Weighted clusters for a compass–Γ-type model on the maple-leaf lattice, K = (1, 1, 1), Γ = 1

Spins 1/2 with Pauli matrices σ = (X, Y, Z) sit on the infinite maple-leaf lattice (3⁴.6). Its 2D cell has six sites (A1 to A6), and A4(0,−1) is A4 shifted by (0,−1) cells. Each cell's 15 bonds form three symmetry classes:
class 1, K₁ = 1: x-bonds A1–A2, A1–A6, A2–A6, A3–A4, A3–A5, A4–A5 (making triangles)
class 2, K₂ = 1: y-bonds A1–A4(0,−1), A2–A3, A5–A6(−1,0) (making dimers)
class 3, K₃ = 1: z-bonds A1–A3(0,−1), A1–A5(1,0), A2–A4(0,−1), A2–A5, A3–A6, A4–A6(−1,0) (making hexagons)
H = Σ K σᵞᵢσᵞⱼ + Γ Σ (σᵅᵢσᵝⱼ + σᵝᵢσᵅⱼ) counts each bond once, with Γ = 1. Here γ is the bond's own axis, and α and β are the other two. Bound the ground-state energy per site, e.

Bounds are rounded outwards (lower ones down, upper ones up). Unless stated otherwise, gaps and percentages come from the printed numbers.

Let k₁, k₂, k₃ be the means of ⟨σᵞσᵞ⟩ over each class and g₁, g₂, g₃ those of ⟨σᵅσᵝ + σᵝσᵅ⟩ over each class. Then e = k₁ + 0.5 k₂ + k₃ + g₁ + 0.5 g₂ + g₃. One bond is diagonal in Bell states, with levels −1, −1, −1, 3. Term by term, e ≥ −(5/2) × 1 = −2.5000.

Any state bounds e from above. These repeat a unit along the given cell vectors, perhaps with commuting or disjoint gates on top, so that interval arithmetic can evaluate them on the infinite lattice.
optimized unit | repeated by | e ≤
six unentangled spins | (1,0) (0,1) | −1.8027
six spins with 15 commuting gates exp(−iθSᶻSᶻ), one a bond, in local axes | (1,0) (0,1) | −1.8264
one 16-site and one 8-site cluster | (2,0) (1,2) | −1.8232
one 16-site and one 8-site cluster joined by four 4-site gates | (2,0) (1,2) | −1.8280

For Anderson's cluster bound, spread one cell's total couplings, 6 for k₁, 3 for k₂, 6 for k₃, 6 for g₁, 3 for g₂ and 6 for g₃, over the matching terms in a cluster, to make an operator W. Averaged over its symmetry copies, ⟨W⟩ = 6e in the ground state, so e ≥ λ/6 for its lowest eigenvalue λ. The weights can be tuned, and other terms added with weights that cancel over equivalent places, since neither changes that average. These are five of 38 clusters tried with tuned weights, each the best trade-off of bound and simplicity in its size range, except IV, picked as a weaker contrast:
I, A1 with four of its five neighbours: A1, A5(1,0), A6, A2, A4(0,−1)
II, A1 with its five neighbours and one further site: A1, A5(1,0), A6, A2, A4(0,−1), A3(0,−1), A3
III, A1 with its five neighbours and two further sites: A1, A5(1,0), A6, A2, A4(0,−1), A3(0,−1), A4(1,0), A3
IV, a class-2 bond with its six neighbours: A1, A4(0,−1), A2, A3(0,−1), A6, A5(0,−1), A5(1,0), A6(−1,−1)
V, a class-1 triangle with its six neighbours: A1, A2, A6, A3, A4(0,−1), A5(1,0), A5, A3(0,−1), A4(1,0)

The table has certified lower bounds on e, with the number of free weights in brackets. The gap is from a row's best bound to the best trial state's energy, relative to that energy's magnitude, 1.8280.
cluster | sites | bonds by class | equal weights | tuned weights | added pair terms | added four-site terms | gap | seconds
I | 5 | 3+2+2 | −2.0581 | −2.0459 (8) | −1.8445 (52) | −1.8430 (133) | 0.82% | 2
II | 7 | 4+3+4 | −1.9870 | −1.8833 (16) | −1.8367 (122) | not run | 0.48% | 20
III | 8 | 5+3+5 | −1.9440 | −1.8581 (20) | −1.8349 (178) | not run | 0.38% | 24
IV | 8 | 6+3+4 | −2.0746 | −2.0133 (8) | −1.8357 (49) | not run | 0.42% | 6
V | 9 | 6+3+6 | −1.9699 | −1.8447 (4) | −1.8339 (26) | not run | 0.32% | 3
On V, tuned weights close 88% of the gap from −1.9699 and added pair terms 7.6%.

Number the sites of V from 1 to 9. Each row's terms share its weight evenly.
for | terms | equal weight | mean in a ground state of that W | tuned weight
k₁ | 1–2, 1–3, 2–3 | 3 | −0.002 | 4.1
k₁ | 4–7, 5–8, 6–9 | 3 | −0.207 | 1.9
k₂ | 1–5, 2–4, 3–6 | 3 | −0.512 | 3
k₃ | 1–6, 2–5, 3–4 | 3 | −0.428 | 4.9
k₃ | 1–8, 2–7, 3–9 | 3 | −0.591 | 1.1
g₁ | 1–2, 1–3, 2–3 | 3 | −0.938 | 4.1
g₁ | 4–7, 5–8, 6–9 | 3 | −0.752 | 1.9
g₂ | 1–5, 2–4, 3–6 | 3 | −0.257 | 3
g₃ | 1–6, 2–5, 3–4 | 3 | 0.118 | 4.9
g₃ | 1–8, 2–7, 3–9 | 3 | −0.371 | 1.1
Equal weights let g₃ be −0.371 on 1–8 but 0.118 on the equivalent 1–6. Tuning gives these two terms the weights 0.37 and 1.6, and both means become −0.158 in a mixture of the tuned W's lowest states. With these rounded weights, interval Cholesky factorization proves W ≥ −11.0723, so e ≥ −1.8454. The table's −1.8447 comes from a separate certificate, with the weights tuned to seven decimals.

That optimum still tells apart operators that the lattice makes equivalent. Added terms equalize the sets (a), (b) and (c) in turn, each the best of up to four tried, using three of the 22 further free weights.
set | added terms | mean just before its turn | weight
(a) | Z₃Y₄, Z₂Y₅, Z₁Y₆ | 0.414 | −0.47
(a) | Y₁Z₈, Y₂Z₇, Y₃Z₉ | 0.512 | 0.47
(b) | X₁Y₆, X₂Y₅, X₃Y₄ | −0.045 | 0.39
(b) | Y₂X₇, Y₁X₈, Y₃X₉ | −0.181 | −0.39
(c) | X₁Z₆, X₂Z₅, X₃Z₄ | 0.060 | −0.3
(c) | Z₂X₇, Z₁X₈, Z₃X₉ | 0.121 | 0.3
The ten earlier weights are now 4.57, 1.43, 3, 4.85, 1.15, 4.54, 1.46, 3, 4.59, 1.41. With this rounding, W ≥ −11.0220, so e ≥ −1.8370, a gain of 0.0084. With unrounded weights, the three steps bring 39.7%, 39.6% and 20.7% of the gain. The table's −1.8339 comes from a separate certificate, with all 26 free weights tuned to seven decimals.

The best lower bound is the table's entry for V with added pair terms, whose certificate isn't printed. So −1.8339 ≤ e ≤ −1.8280, which is 0.0253 to 0.0312 below the unentangled state's −1.8027. Diagonalizing 12 sites with periods (1,2) (1,0) gives an uncertified −1.8287.
uncertified mean | optimum of cluster V | best trial state | difference × coefficient in e
k₁ | 0.0019 | 0.0085 | 0.0066
k₂ | −0.4861 | −0.4838 | 0.0012
k₃ | −0.5798 | −0.5748 | 0.0050
g₁ | −0.9426 | −0.9590 | −0.0164
g₂ | 0.1209 | 0.1378 | 0.0085
g₃ | −0.1308 | −0.1297 | 0.0011
The last column adds up to 0.0060, which differs from cluster V's gap of 0.0059 owing to rounding.

Retuning cluster III, without added terms, at other values of Γ gives these bounds, beside some of its uncertified means:
Γ | e ≥ | g₁ | g₂ | g₃
0.25 | −1.2664 | −0.38 | −0.09 | −0.02
0.5 | −1.4125 | −0.64 | −0.06 | −0.04
0.75 | −1.6139 | −0.78 | 0.0001 | −0.11
1.25 | −2.1625 | −0.55 | −0.23 | −0.68
1.5 | −2.5171 | −0.51 | −0.23 | −0.87
2 | −3.3108 | −0.50 | −0.18 | −1.07
Used as a trial state at another Γ, the original ground state has energy e + (g₁ + 0.5 g₂ + g₃)(Γ − 1), which can't be below that row's bound. Since e ≤ −1.8280, Γ = 1.25 gives g₁ + 0.5 g₂ + g₃ ≥ (−2.1625 + 1.8280)/0.25 ≥ −1.338 and Γ = 0.75 gives g₁ + 0.5 g₂ + g₃ ≤ (−1.6139 + 1.8280)/(−0.25) ≤ −0.856.